Free energy of a sixteen-vertex model on the square lattice

Each edge of the infinite square lattice is empty (0) or carries a bond (1). A vertex has Boltzmann weight 1 with no bond, one bond or four bonds; 2 with two bonds in line; 3 with three bonds; and is otherwise forbidden. Bound κ = lim Z^(1/N), where Z sums these weights on a rectangle of N vertices, with the outgoing edges free. The free energy per vertex is −kT ln κ.

Bounds are rounded outwards (lower ones down, upper ones up), and the gaps between them come from the printed numbers.

Let λₙ and μₙ be the growth factors of Z per row on an open strip and on a cylinder, with rows of n vertices. Building Z column by column instead uses a matrix S that is symmetric, because the weights are mirror symmetric. Rayleigh's principle for S, with half of a strip as trial vector, gives κ^(n−m) ≥ λₙ/λₘ for even m < n, and tr Sⁿ gives κⁿ ≤ μₙ for even n (Calkin–Wilf).

Each growth factor is the top eigenvalue of a transfer matrix T, in which a row stands for the n edges that lead to the next. Rows equivalent under spatial symmetry form one class. Entry (i, j) sums the weights of all rows of class j that can follow one of class i. Rows that are forbidden, or that nothing can follow, are left out.

With no vertices a row is one free edge, so λ₀ = 2.
Strip of 1, on 0, 1: T = [5 4; 4 9], so λ₁ = 7 + 2√5 ≈ 11.472.
Strip of 2, on 00, 01, 11: T = [13 22 10; 11 32 17; 10 34 41] has the characteristic factor x³ − 86x² + 1341x − 3900, so λ₂ ≈ 66.799.
Cylinder of 2, joined both ways round, on 00, 01, 11: T = [7 14 10; 7 20 5; 10 10 23] has the characteristic factor x³ − 50x² + 513x − 16, so μ₂ ≈ 35.604.
Strip of 3, on 000, 001, 010, 011, 101, 111: T = [34 58 31 58 25 28; 29 82 29 74 48 41; 31 58 53 80 28 29; 29 74 40 130 41 79; 25 96 28 82 97 73; 28 82 29 158 73 186] maps (11, 15, 13, 21, 21, 33) to (4314, 5841, 5125, 8147, 8247, 12904), so 8147/21 ≤ λ₃ ≤ 5125/13. Numerically, λ₃ ≈ 390.40.
Cylinder of 3, on 000, 001, 011, 111: T = [18 51 57 28; 17 65 68 11; 19 68 73 43; 28 33 129 90] maps (23, 22, 31, 48) to (4647, 4457, 6260, 9689), so 9689/48 ≤ μ₃ ≤ 4457/22. Numerically, μ₃ ≈ 202.05.
Strip of 4, on 0000, 0001, 0010, 0011, 0101, 0110, 0111, 1001, 1011, 1111: T = [89 152 164 154 142 85 166 65 134 82; 76 214 148 188 202 83 200 127 230 113; 82 148 222 186 198 107 170 67 168 65; 77 188 186 344 204 76 280 104 334 193; 71 202 198 204 316 94 238 126 290 127; 85 166 214 152 188 250 394 82 130 157; 83 200 170 280 238 197 614 113 320 356; 65 254 134 208 252 82 226 250 402 169; 67 230 168 334 290 65 320 201 614 338; 82 226 130 386 254 157 712 169 676 845] maps (9, 12, 10, 16, 14, 14, 22, 16, 22, 35) to (20417, 27177, 22763, 36160, 32124, 31796, 50233, 36708, 50951, 79495), so 36160/16 ≤ λ₄ ≤ 50951/22. Numerically, λ₄ ≈ 2283.8.
Cylinder of 4, on 0000, 0001, 0011, 0101, 0111, 1111: T = [47 176 188 86 220 82; 44 208 220 118 220 29; 47 220 288 100 276 103; 43 236 200 196 228 67; 55 220 276 114 496 164; 82 116 412 134 656 431] maps (6, 6, 8, 7, 11, 17) to (7258, 7011, 9393, 8293, 12900, 19965), so 7011/6 ≤ μ₄ ≤ 7258/6. Numerically, μ₄ ≈ 1174.9.

Each eigenvalue lies between a Rayleigh quotient and the largest ratio (Tv)ᵢ/vᵢ of a positive vector (Collatz–Wielandt), and what follows uses those enclosures unrounded, or the exact values. The table skips some odd n, takes the best m, and gives the least gap so far in ln κ over the estimated entropy, Δ ≈ 0.950 per vertex.
n | m | κ ≥ | κ ≤ | gap/Δ | time
1 | 0 | 5.7360 | – | – | <0.01 s
2 | 0 | 5.7792 | 5.9670 | 3.4% | <0.01 s
3 | 2 | 5.8443 | – | 2.2% | <0.01 s
4 | 2 | 5.8471 | 5.8546 | 0.13% | <0.01 s
5 | 4 | 5.8514 | – | 0.058% | <0.01 s
6 | 4 | 5.85166 | 5.85208 | 0.0076% | <0.01 s
8 | 6 | 5.851963 | 5.851989 | 0.00047% | <0.01 s
10 | 8 | 5.8519830 | 5.8519847 | 3.1×10⁻⁵% | 0.02 s
12 | 10 | 5.851984329 | 5.851984434 | 1.9×10⁻⁶% | 0.06 s
13 | 12 | 5.851984414 | – | 3.6×10⁻⁷% | 0.04 s

Altogether 5.851984414 ≤ κ ≤ 5.851984434, so 1.7667808197 ≤ ln κ ≤ 1.7667808233. With all weights raised to the powers 1 ∓ 0.0002, μ₁₂ gives κ ≤ 5.851029153 and κ ≤ 5.852939924. As ln κ is convex in that power, chords to κ ≥ 5.851984414 bound its slope, the mean log weight per vertex: 0.816252 ≤ ⟨ln w⟩ ≤ 0.816332. So the entropy has 0.950448 ≤ ln κ − ⟨ln w⟩ ≤ 0.950529.